Band minimum with Rashba spin–orbit coupling and a Zeeman term, in a rectangular lattice with plane group pm

A spin-½ particle in the infinite plane has H = p² + 0.8 p₁σy − 0.8 p₂σx + 0.3 σz + V, where p₁ and p₂ are the components of −i∇ along ∇x and across it (on the side of ∇y), and

V = −0.1 C₁ + 0.2 C₂ − 0.2 C₃
C₁ = cos y
C₂ = cos x
C₃ = cos x sin y

The coordinates are the phases bᵢ·r of the cell's reciprocal basis, so ∇² = ∂x² + 0.75∂y², with energies in units of ħ²b₁²/2m. Reciprocal vectors G = (h, j) have integer entries, and |G|² = h² + 0.75j². Bound its least energy E₁ over all Bloch vectors. Γ is the point k = 0.

Bounds are rounded outwards (lower ones down, upper ones up), and squared distances are rounded up. Percentages come from the printed numbers.

Term by term V ≥ −(0.1×1 + 0.2×1 + 0.2×1) = −0.5, and subdividing the cell proves V ≥ v = −0.424. First bound E₀, the least energy of p² + V, whose eigenfunction is positive and so fully symmetric.

function | t = p² | mean square
f₁ = 1 | 0 | 1
f₂ = cos y | 0.75 | 1/2
f₃ = sin y | 0.75 | 1/2
f₄ = cos x | 1 | 1/2
f₅ = cos x cos y | 1.75 | 1/4
f₆ = cos x sin y | 1.75 | 1/4
f₇ = cos 2x | 4 | 1/2
f₈ = cos 2x sin y | 4.75 | 1/4

C₁f₁ = f₂
C₂f₁ = f₄
C₃f₁ = f₆
Vf₁ = −0.1 f₂ + 0.2 f₄ − 0.2 f₆
C₁f₄ = f₅
C₂f₄ = (1/2) f₁ + (1/2) f₇
C₃f₄ = (1/2) f₃ + (1/2) f₈
Vf₄ = 0.1 f₁ − 0.1 f₃ − 0.1 f₅ + 0.1 f₇ − 0.1 f₈

Orthogonal to f₁ and f₄, p² + V ≥ t + v ≥ 0.75 − 0.424 = 0.326. So E = −0.041 is a lower bound if the Schur complement of p² + V − E on f₁ and f₄ is nonnegative. Each other function lowers that by at most the product of its couplings over t + v − E, which leaves [[a, b], [b, c]], with
a = 0.041 − 0.005/0.367 − 0.01/1.367 ≥ 0.02
c = 0.5205 − 0.005/0.367 − 0.0025/1.367 − 0.005/3.617 − 0.0025/4.367 ≥ 0.503
b = 0.1
As a > 0 and ac ≥ b², E₀ ≥ −0.041. From above, f₁ + u f₄ has energy (0.2 u + 0.5 u²)/(1 + 0.5 u²), and u = −0.2 gives E₀ ≤ −0.019. More functions give −0.0325 ≤ E₀ ≤ −0.0324.

Without V the least energy is min [p² − √(0.64 p² + 0.09)] = −0.300625, so E₁ ≥ −0.725. Multiplying the minimizing spinor plane wave by that eigenfunction gives E₁ ≤ E₀ − 0.300625 ≤ −0.333. Completing squares, H = (p₁ + 0.4σy)² + (p₂ − 0.4σx)² − 0.32 + 0.3σz + V. A gauge field, even a matrix one, can't bring the kinetic energy below that of the spinor's modulus, so this diamagnetic inequality gives E₁ ≥ E₀ − 0.32 − 0.3 ≥ −0.653. Or give a share s of p² to the spin terms and the rest to V, and add the two parts' least energies. These rows include the best of s = 0.1, 0.2, …, 0.9:

s | spin part ≥ | lattice part ≥ | E₁ ≥
0.4 | −0.457 | −0.055 | −0.512
0.6 | −0.352 | −0.081 | −0.433
0.8 | −0.313 | −0.146 | −0.459

V's symmetries, with the spin turned to match and time reversed for each reflection, leave 1/2 of the zone, a quadrilateral with corners X = (1/2, 0), X′ = (−1/2, 0), S = (1/2, 1/2) and S′ = (−1/2, 1/2). Keep 82 spinor waves, and use H ≥ p² − 0.8 |p| − 0.724 on the rest, with |p| ≥ |G| − max |k|, in a Schur complement at energy 0.5, to get a lower matrix. Cut the domain into cells, and let μ be the lower matrix's least eigenvalue at k, which is at most the lowest band there. For any point c, μ − |k − c|² is concave in k, so its least value at the corners bounds the whole cell. With rounded entries, eight triangles give E₁ ≥ −0.426:

corners | μ there | c | squared distance to c | least difference
(−1/4, 1/8), X′, S′ | −0.353, −0.345, −0.314 | (−0.41, 0.21) | 0.032, 0.042, 0.072 | −0.387
(0, 0), X′, (0, 1/4) | −0.354, −0.345, −0.355 | (−0.24, 0.13) | 0.071, 0.081, 0.069 | −0.426
(0, 1/4), (−1/4, 1/8), S′ | −0.355, −0.353, −0.314 | (−0.22, 0.36) | 0.058, 0.043, 0.094 | −0.413
(0, 1/4), (0, 1/2), S′ | −0.355, −0.349, −0.314 | (−0.22, 0.36) | 0.058, 0.064, 0.094 | −0.413
(0, 1/4), S, (0, 1/2) | −0.355, −0.314, −0.349 | (0.22, 0.36) | 0.058, 0.094, 0.064 | −0.413
(1/4, 1/8), S, (0, 1/4) | −0.355, −0.314, −0.355 | (0.22, 0.36) | 0.043, 0.094, 0.058 | −0.413
X, (0, 0), (0, 1/4) | −0.345, −0.354, −0.355 | (0.24, 0.13) | 0.081, 0.071, 0.069 | −0.426
X, S, (1/4, 1/8) | −0.345, −0.314, −0.355 | (0.41, 0.21) | 0.042, 0.072, 0.032 | −0.387

Ritz's value at about (0.199, 0), found by the bisection below, gives E₁ ≤ −0.355416. The slack is the distance to the best upper bound, as a share of E₀ − E₁ ≈ 0.323. Now bisect the worst cell repeatedly, each half keeping its parent's bound if that is better. Here the corner values and distances aren't rounded.

method | E₁ ≥ | slack | time
diamagnetic | −0.653 | 92% | –
sharing, s = 0.6 | −0.433 | 24% | –
two triangles | −0.627 | 84% | 13 ms
eight triangles | −0.424 | 21% | 81 ms
30 triangles | −0.372 | 5.1% | 0.3 s
120 triangles | −0.3574 | 0.61% | 1.2 s
500 triangles | −0.355423 | 0.0022% | 4.8 s

So −0.355423 ≤ E₁ ≤ −0.355416. At Γ the band is at least −0.3534, so the minimum isn't there. The spin terms gain between 1.07 and 1.08 times what they do without V. At other couplings:

spin–orbit terms times | E₀ − E₁ | without V | a near-best k
0.5 | [0.303, 0.304] | 0.300 | (0, 0)
1 | [0.322, 0.324] | 0.301 | (0.20, 0)
1.5 | [0.512, 0.513] | 0.423 | (0.47, 0.50)